Testing nine moments of two boson modes

The a are boson annihilation operators. Does any state have these means?
  (a) ⟨a₂³⟩ = −0.3, ⟨a₂⁴⟩ = 0.9, ⟨a₁†a₁⟩ = 0, ⟨a₂†a₂⟩ = 1.95, ⟨a₂†a₂²⟩ = −0.1, ⟨a₁†a₁a₂⟩ = −0.75, ⟨a₁†²a₁²⟩ = 0.3, ⟨a₂†²a₂²⟩ = 2.3, ⟨a₁†a₁a₂²⟩ = 0.3
  (b) ⟨a₂³⟩ = −0.3, ⟨a₂⁴⟩ = −0.1, ⟨a₁†a₁⟩ = 0.65, ⟨a₂†a₂⟩ = 0.5, ⟨a₂†a₂²⟩ = 0.3, ⟨a₁†a₁a₂⟩ = 0.1, ⟨a₁†²a₁²⟩ = 0.4, ⟨a₂†²a₂²⟩ = 0.2, ⟨a₁†a₁a₂²⟩ = −0.2
  (c) ⟨a₂³⟩ = −0.6, ⟨a₂⁴⟩ = −0.2, ⟨a₁†a₁⟩ = 1.25, ⟨a₂†a₂⟩ = 0.45, ⟨a₂†a₂²⟩ = −0.3, ⟨a₁†a₁a₂⟩ = −0.1, ⟨a₁†²a₁²⟩ = 0.7, ⟨a₂†²a₂²⟩ = 0.2, ⟨a₁†a₁a₂²⟩ = 0.1
  (d) ⟨a₂³⟩ = 0.3, ⟨a₂⁴⟩ = 0.5, ⟨a₁†a₁⟩ = 1.8, ⟨a₂†a₂⟩ = 0.14, ⟨a₂†a₂²⟩ = 0, ⟨a₁†a₁a₂⟩ = −0.3, ⟨a₁†²a₁²⟩ = 1.48, ⟨a₂†²a₂²⟩ = 0.1, ⟨a₁†a₁a₂²⟩ = 0.3

(a) For A = x₁·a₂ + x₂·a₁†a₁ + x₃·a₂†² + x₄·a₂² with real x, every state has ⟨A†A⟩ = xᵀMx ≥ 0. Here Mᵢⱼ is the real part of ⟨Oᵢ†Oⱼ⟩, for the operators O in A. The given means are real, so the adjoint of each operator has the same mean:
  M₁₁ = ⟨a₂†a₂⟩; M₁₂ = ⟨a₁†a₁a₂⟩; M₁₃ = ⟨a₂³⟩; M₁₄ = ⟨a₂†a₂²⟩
  M₂₂ = ⟨a₁†a₁⟩ + ⟨a₁†²a₁²⟩; M₂₃ = ⟨a₁†a₁a₂²⟩; M₂₄ = ⟨a₁†a₁a₂²⟩
  M₃₃ = 2 + 4⟨a₂†a₂⟩ + ⟨a₂†²a₂²⟩; M₃₄ = ⟨a₂⁴⟩
  M₄₄ = ⟨a₂†²a₂²⟩
With the given numbers, M = [[1.95, −0.75, −0.3, −0.1], [−0.75, 0.3, 0.3, 0.3], [−0.3, 0.3, 12.1, 0.9], [−0.1, 0.3, 0.9, 2.3]]. No principal 2 × 2 minor is negative. Completing squares,
  20xᵀMx = (3/2)(−5x₁ + 2x₂ + 2x₃ + 2x₄)² + (1/6)(3x₁ + 18x₃ + 26x₄)² + (2/91)(91x₃ − 33x₄)² − (26372/273)x₄².

The squared forms are independent, so a negative coefficient makes xᵀMx negative for some x, and no state has these means. For example, A = 2a₂ + 6a₁†a₁ − a₂² demands 36⟨a₁†a₁⟩ + 4⟨a₂†a₂⟩ + 24⟨a₁†a₁a₂⟩ − 4⟨a₂†a₂²⟩ − 12⟨a₁†a₁a₂²⟩ + 36⟨a₁†²a₁²⟩ + ⟨a₂†²a₂²⟩ ≥ 0, but 4·1.95 + 24·(−0.75) − 4·(−0.1) − 12·0.3 + 36·0.3 + 2.3 = −0.3.

(b) With the given numbers, M = [[0.5, 0.1, −0.3, 0.3], [0.1, 1.05, −0.2, −0.2], [−0.3, −0.2, 4.2, −0.1], [0.3, −0.2, −0.1, 0.2]]. Completing squares,
  20xᵀMx = (3x₁ − 2x₂ − x₃ + 2x₄)² + (x₁ + 8x₂ − 3x₃)² + (2/37)(9x₂ + 37x₃)² − (1901/37)x₂².

No state has these means: A = 2a₂ − a₁†a₁ − 3a₂² demands ⟨a₁†a₁⟩ + 4⟨a₂†a₂⟩ − 4⟨a₁†a₁a₂⟩ − 12⟨a₂†a₂²⟩ + 6⟨a₁†a₁a₂²⟩ + ⟨a₁†²a₁²⟩ + 9⟨a₂†²a₂²⟩ ≥ 0, but 0.65 + 4·0.5 − 4·0.1 − 12·0.3 + 6·(−0.2) + 0.4 + 9·0.2 = −0.35.

(c) With the given numbers, M = [[0.45, −0.1, −0.6, −0.3], [−0.1, 1.95, 0.1, 0.1], [−0.6, 0.1, 4, −0.2], [−0.3, 0.1, −0.2, 0.2]]. Completing squares,
  20xᵀMx = (−3x₁ + x₂ − 2x₃ + 2x₄)² + (1/38)(x₁ + 38x₂ + 4x₃)² + (4/6821)(−86x₁ + 359x₃)² − (3133/718)x₁².

No state has these means: A = 3a₂ + 4a₂² + a₂†² demands 2 + 13⟨a₂†a₂⟩ + 6⟨a₂³⟩ + 24⟨a₂†a₂²⟩ + 8⟨a₂⁴⟩ + 17⟨a₂†²a₂²⟩ ≥ 0, but 2 + 13·0.45 + 6·(−0.6) + 24·(−0.3) + 8·(−0.2) + 17·0.2 = −1.15.

(d) With the given numbers, M = [[0.14, −0.3, 0.3, 0], [−0.3, 3.28, 0.3, 0.3], [0.3, 0.3, 2.66, 0.5], [0, 0.3, 0.5, 0.1]]. Completing squares,
  50xᵀMx = 5(3x₂ + 5x₃ + x₄)² + (1/7)(7x₁ − 15x₂ + 15x₃)² + (1/4256)(608x₂ − 195x₃)² − (20111/608)x₃².

No state has these means: A = a₂ + 4a₂² − a₂†² demands 2 + 5⟨a₂†a₂⟩ − 2⟨a₂³⟩ + 8⟨a₂†a₂²⟩ − 8⟨a₂⁴⟩ + 17⟨a₂†²a₂²⟩ ≥ 0, but 2 + 5·0.14 − 2·0.3 − 8·0.5 + 17·0.1 = −0.2.